Sums of squares for a spin-½ chain with XIZ, ZIX, XX, XZ and ZX terms

Each site n ∈ ℤ has a spin ½, with Pauli matrices Xₙ, Yₙ, Zₙ, and

H = Σₙ [XₙZₙ₊₂ + ZₙXₙ₊₂ − 0.5 XₙXₙ₊₁ − XₙZₙ₊₁ − ZₙXₙ₊₁].

Bound the ground-state energy per site, e, by writing H as a constant plus squares.

Bounds are rounded outwards (lower ones down, upper ones up), but values after ≈ are rounded to the nearest. Gaps come from the printed numbers.

Term by term, e ≥ −4.5. Anticommuting terms do better, with a term shared among its translates where that helps: (Z₁X₃ − 0.5X₁Z₂ − 0.5X₂Z₃)² = 1.5 and (X₁Z₃ − 0.5X₂X₃ − Z₂X₃)² = 2.25, so e ≥ −√1.5 − 1.5 ≥ −2.725.

A square A†A has a nonnegative mean, and a Pauli string's lies in [−1, 1]. Write ≃ for equality once summed over translates.
A = 3 − 2X₁Z₂ + 2X₂Z₄ has A†A = 17 − 12X₁Z₂ + 12X₂Z₄ ≃ 17 − 12X₁Z₂ + 12X₁Z₃.
B = 6 − 5Z₃X₄ + 2Z₁X₃ + 3Z₃X₅ has B†B = 74 − 60Z₃X₄ − 30X₄X₅ + 24Z₁X₃ + 36Z₃X₅ ≃ 74 − 30X₁X₂ − 60Z₁X₂ + 60Z₁X₃.
The summand of H is then ≃ (1/12) A†A + (1/60) B†B − 53/20, so e ≥ −53/20 ≈ −2.6500.

A better choice:
C = 5 + 2iY₂ − 3X₂Z₃ − X₃Z₄ + 2X₁Z₃ + 2X₃Z₅ has C†C = 47 − 12X₁X₂ − 30X₂Z₃ + 12Z₂Z₃ − 10X₃Z₄ − 4Z₄Z₅ + 20X₁Z₃ + 20X₃Z₅ ≃ 47 − 12X₁X₂ − 40X₁Z₂ + 8Z₁Z₂ + 40X₁Z₃.
D = 5 − 2Z₂X₃ − 2Z₃X₄ + 2Z₁X₃ + 2Z₃X₅ has D†D = 41 − 8Z₁Z₂ − 20Z₂X₃ − 20Z₃X₄ − 8X₄X₅ + 20Z₁X₃ + 20Z₃X₅ ≃ 41 − 8X₁X₂ − 40Z₁X₂ − 8Z₁Z₂ + 40Z₁X₃.
The summand of H is then ≃ 0.025 C†C + 0.025 D†D − 2.2, so e ≥ −2.2.

A better choice:
E = 11 + 2iY₄ − Z₁X₂ − X₂Z₃ − 3Z₂X₃ − 5Z₃X₄ + X₁Z₃ + 5Z₁X₃ + 4Z₃X₅ has E†E = 203 − 2X₁X₂ − 22Z₁X₂ − 30Z₁Z₂ − 10X₂X₃ − 22X₂Z₃ + 6Y₂Y₃ − 66Z₂X₃ − 110Z₃X₄ + 20Z₃Z₄ − 40X₄X₅ + 22X₁Z₃ + 10Y₁Y₃ + 110Z₁X₃ + 2Z₁Z₃ + 10X₂X₄ + 88Z₃X₅ − 10X₁X₄ − 8X₂X₅ + 8X₁X₅ + 10Z₁X₂Z₃X₄ − 8Z₁X₂Z₃X₅ ≃ 203 − 52X₁X₂ − 22X₁Z₂ + 6Y₁Y₂ − 198Z₁X₂ − 10Z₁Z₂ + 10X₁X₃ + 22X₁Z₃ + 10Y₁Y₃ + 198Z₁X₃ + 2Z₁Z₃ − 18X₁X₄ + 8X₁X₅ + 10Z₁X₂Z₃X₄ − 8Z₁X₂Z₃X₅.
F = 8 + iY₁ + iY₂ − iY₄ − 4X₂Z₃ − 3X₃Z₄ + 4X₁Z₃ + 3X₃Z₅ has F†F = 117 − 32X₁X₂ + 2Y₁Y₂ − 64X₂Z₃ + 8Z₂Z₃ + 6X₃X₄ − 48X₃Z₄ − 18Z₄Z₅ + 64X₁Z₃ − 8Z₁Z₃ − 2Y₂Y₄ + 48X₃Z₅ − 2Y₁Y₄ ≃ 117 − 26X₁X₂ − 112X₁Z₂ + 2Y₁Y₂ − 10Z₁Z₂ + 112X₁Z₃ − 2Y₁Y₃ − 8Z₁Z₃ − 2Y₁Y₄.
G = 3Y₁ − 7Y₂ + 4Y₄ − 6iZ₁X₂ − 5iX₂Z₃ + 3iZ₂X₃ + 7iZ₃X₄ + 5iX₁Z₃ − 6iZ₃X₅ has G†G = 254 − 14X₁X₂ − 42Y₁Y₂ + 84Z₁Z₂ + 42X₂X₃ − 30Y₂Y₃ + 70Z₂Z₃ + 56Z₃Z₄ − 84X₄X₅ + 90Z₁Z₃ − 70X₂X₄ − 56Y₂Y₄ + 70X₁X₄ + 24Y₁Y₄ + 60X₂X₅ − 60X₁X₅ − 84Z₁X₂Z₃X₄ + 72Z₁X₂Z₃X₅ ≃ 254 − 56X₁X₂ − 72Y₁Y₂ + 210Z₁Z₂ − 70X₁X₃ − 56Y₁Y₃ + 90Z₁Z₃ + 130X₁X₄ + 24Y₁Y₄ − 60X₁X₅ − 84Z₁X₂Z₃X₄ + 72Z₁X₂Z₃X₅.
The summand of H is then ≃ 0.00505 E†E + 0.0079 F†F + 0.00062 G†G − 2.10693 + 0.00272 X₁X₂ − 0.0041 X₁Z₂ − 0.00146 Y₁Y₂ − 0.0001 Z₁X₂ − 0.0007 Z₁Z₂ − 0.0071 X₁X₃ + 0.0041 X₁Z₃ + 0.00002 Y₁Y₃ + 0.0001 Z₁X₃ − 0.0027 Z₁Z₃ + 0.0103 X₁X₄ + 0.00092 Y₁Y₄ − 0.0032 X₁X₅ + 0.00158 Z₁X₂Z₃X₄ − 0.00424 Z₁X₂Z₃X₅, so e ≥ −2.15027, after subtracting the sizes of the leftover strings.

Matrix-product states of bond dimension χ give e ≤ −1.917 (χ = 2) and −1.956 (χ = 4 to 32). From its unrounded means, the best has ⟨E†E⟩ = 14.2, ⟨F†F⟩ = 7.9 and ⟨G†G⟩ = 47. With their weights these contribute 0.072 + 0.062 + 0.029 = 0.163 to its excess of about 0.194 over −2.15027, and the leftover strings the rest. The best product state found has −1.766, which puts the correlation energy at about 0.190. Gaps to −1.956 below are fractions of that.

A semidefinite program finds the best squares built from all strings, of limited length, in a window of sites, with leftover terms of H bounded by their size:

most factors | most sites spanned | window | strings | e ≥ | gap | time
1 | 1 | 4 | 13 | −2.963 | 530% | 0.02 s
1 | 1 | 12 | 37 | −2.963 | 530% | 0.03 s
2 | 2 | 4 | 40 | −2.300 | 181% | 0.03 s
2 | 2 | 10 | 112 | −2.198 | 127% | 0.2 s
2 | 3 | 6 | 100 | −2.033 | 41% | 0.1 s
3 | 3 | 4 | 112 | −2.300 | 181% | 0.08 s
3 | 3 | 6 | 208 | −1.996 | 21% | 0.7 s
2 | 3 | 10 | 184 | −2.017 | 32% | 1 s
3 | 3 | 8 | 304 | −1.981 | 13% | 5 s
3 | 4 | 6 | 397 | −1.990 | 18% | 3 s

So −1.981 ≤ e ≤ −1.956. The lower bound comes from the row (3, 3, 8), by a separate certificate that is not printed.

uncertified mean | best row's optimum | trial state
XₙZₙ₊₂ | −0.552 | −0.532
ZₙXₙ₊₂ | −0.552 | −0.532
XₙXₙ₊₁ | −0.302 | −0.317
XₙZₙ₊₁ | 0.513 | 0.525
ZₙXₙ₊₁ | 0.513 | 0.525
YₙYₙ₊₁ | 0.204 | 0.188
ZₙZₙ₊₁ | −0.429 | −0.450
XₙXₙ₊₂ | 0.270 | 0.309
YₙYₙ₊₂ | 0.218 | 0.170